Enclosing the natural occupation numbers of sulfur dioxide

Sulfur dioxide, SO₂, lies in the yz plane, with z pointing from S along the bisector of its two equal bonds. It has S–O = 1.46 Å and ∠OSO = 118°. Ĥ is the Coulomb Hamiltonian of 16 electrons (16 more are frozen) in 11 orbitals: 3b₂² 6a₁² 4b₂² 7a₁² 2b₁² 5b₂² 1a₂² 8a₁² of Hartree–Fock (RHF) in cc-pVDZ, and the 3 virtual combinations closest to the STO-3G space. Its rounded integrals define a finite-basis problem, not the continuum one. Energies are in mEh, with totals counted from E(RHF) = −547.177 Eh. The Fock levels are 3b₂ −1386 (80% on O), 6a₁ −873 (57% on O), 4b₂ −685 (83% on O), 7a₁ −682 (62% on O), 2b₁ −650 (54% on O), 5b₂ −525 (100% on O), 1a₂ −499 (100% on O), 8a₁ −485 (69% on O), 3b₁ 72 (54% on S), 9a₁ 426 (55% on S) and 6b₂ 505 (63% on S). Percentages are uncertified weights of orbitals on sets of like atoms and, below, of vectors in excitations i → a of the RHF determinant (only the largest are listed).

ψ is the lowest of 2351 ¹A₁ states (in C₂v), and n₁ ≥ … ≥ n₁₁ are the eigenvalues of its spin-summed one-electron density matrix. Given sharp floors L under its energy and β under the next level, bound them from the energies E and occupations of trial states φ: Ritz vectors in the Hartree–Fock determinant's Krylov spaces. Bounds are rounded outwards. Widths are taken from the printed bounds; other table entries, intermediate steps and diagnostics use unrounded values.

As an exception, sums of occupations come from their rounded bounds. The margin (±) from Weyl's inequality is rounded up.

The second ¹A₁ level (55% 2b₁ → 3b₁), rounded down, is β = 260. A verified Cholesky factorization of Ĥ − β plus a rank-one term proves that only ψ lies below it (this step needs the whole matrix, and is not timed below). A converged Temple bound gives L ≈ −122.2434. By Eckart, the angle between φ and ψ has sin²θ ≤ (E − L)/(β − L). Half of any orbital's occupation is a probability, sin²α, and no measurement separates two states by more than their angle, so α moves by at most θ. By min–max this holds for each n_k.

Krylov 4 lies 4.4519 above L, so θ ≤ arcsin √(4.4519/382.243) ≈ 0.1082. Its n₉ = 0.0789 has α = 0.1999, so ψ's lies between 2 sin²(0.1999 − θ) and 2 sin²(0.1999 + θ), in [0.016, 0.184]. Its n₈ = 1.9529 has α = 1.4168, so ψ's lies between 2 sin²(1.4168 − θ) and 2 sin²(1.4168 + θ), in [1.865, 1.996]. Weyl's inequality with the trace distance gives only n₉ = 0.0789 ± 0.216, which does not even prove it positive. The last column divides by the uncertified true n₉ = 0.102.
φ | dimension | ms to find φ | E − L | θ ≤ | true θ (uncertified) | n₈ of φ | of ψ | n₉ of φ | of ψ | width/n₉
RHF | 1 | <0.1 | 122 | 0.602 | 0.31 | 2 | [1.360, 2] | 0 | [0, 0.640] | 6.3
Krylov 2 | 2 | 9 | 24.2 | 0.255 | 0.16 | 1.9748 | [1.742, 2] | 0.0384 | [0, 0.295] | 2.9
Krylov 4 | 4 | 18 | 4.45 | 0.109 | 0.087 | 1.9529 | [1.865, 1.996] | 0.0789 | [0.016, 0.184] | 1.6
Krylov 6 | 6 | 28 | 1.12 | 0.0541 | 0.045 | 1.9389 | [1.896, 1.971] | 0.0965 | [0.055, 0.148] | 0.91
Krylov 8 | 8 | 37 | 0.277 | 0.0270 | 0.021 | 1.9334 | [1.912, 1.952] | 0.1009 | [0.078, 0.126] | 0.47
Krylov 12 | 12 | 57 | 0.00581 | 0.00390 | 0.0027 | 1.9310 | [1.9281, 1.9339] | 0.1014 | [0.0980, 0.1049] | 0.068
Krylov 16 | 16 | 76 | 0.000171 | 0.000670 | 0.00045 | 1.9306 | [1.93011, 1.93110] | 0.1018 | [0.1012, 0.1024] | 0.012

With Krylov 16's θ ≤ 0.000670:
occupation | φ's natural orbital | in φ | α | in ψ
n₁ | 80% 3b₂ | 1.99895 | 1.54793 | [1.99889, 1.99902]
n₂ | 66% 6a₁ | 1.99581 | 1.52501 | [1.99568, 1.99594]
n₃ | 61% 7a₁ | 1.99052 | 1.50190 | [1.99033, 1.99071]
n₄ | 53% 5b₂ | 1.99023 | 1.50084 | [1.99003, 1.99042]
n₅ | 90% 8a₁ | 1.97499 | 1.45874 | [1.97469, 1.97529]
n₆ | 100% 2b₁ | 1.97270 | 1.45369 | [1.97238, 1.97301]
n₇ | 46% 5b₂ | 1.96861 | 1.44519 | [1.96827, 1.96895]
n₈ | 100% 1a₂ | 1.93060 | 1.38343 | [1.93011, 1.93110]
n₉ | 100% 3b₁ | 0.10180 | 0.22757 | [0.1012, 0.1024]
n₁₀ | 100% 9a₁ | 0.04278 | 0.14678 | [0.04239, 0.04317]
n₁₁ | 100% 6b₂ | 0.03300 | 0.12881 | [0.03265, 0.03335]

The weak occupations, from n₉ on, add up to [0.1762, 0.1790], while 16 less the others gives [0.1755, 0.1797]. Between 0.02 and 1.98, a common rule for choosing active orbitals, lie n₅ to n₁₁, and provably no others. Lowering L by 0.1 would widen n₉ to [0.088, 0.117], by 1 to [0.061, 0.152] and by 10 to [0.009, 0.287].

Varying S–O, with new orbitals, Krylov 16 gives:
S–O | E − L | β − L | θ ≤ | n₈ of φ | of ψ | n₉ of φ | of ψ
1.46 Å | 0.000171 | 382 | 0.000670 | 1.9306 (1a₂) | [1.93011, 1.93110] | 0.1018 (3b₁) | [0.1012, 0.1024]
1.70 Å | 0.00438 | 223 | 0.00444 | 1.8377 (1a₂) | [1.8328, 1.8425] | 0.2174 (3b₁) | [0.211, 0.223]
2.00 Å | 0.188 | 97 | 0.0442 | 1.6476 (1a₂) | [1.577, 1.713] | 0.4515 (3b₁) | [0.379, 0.528]
2.30 Å | 7.88 | 29 | 0.548 | 1.5097 (1a₂) | [0.469, 2] | 0.7474 (3b₁) | [0.024, 1.744]

So n₉ rises at each step up to 2.00 Å.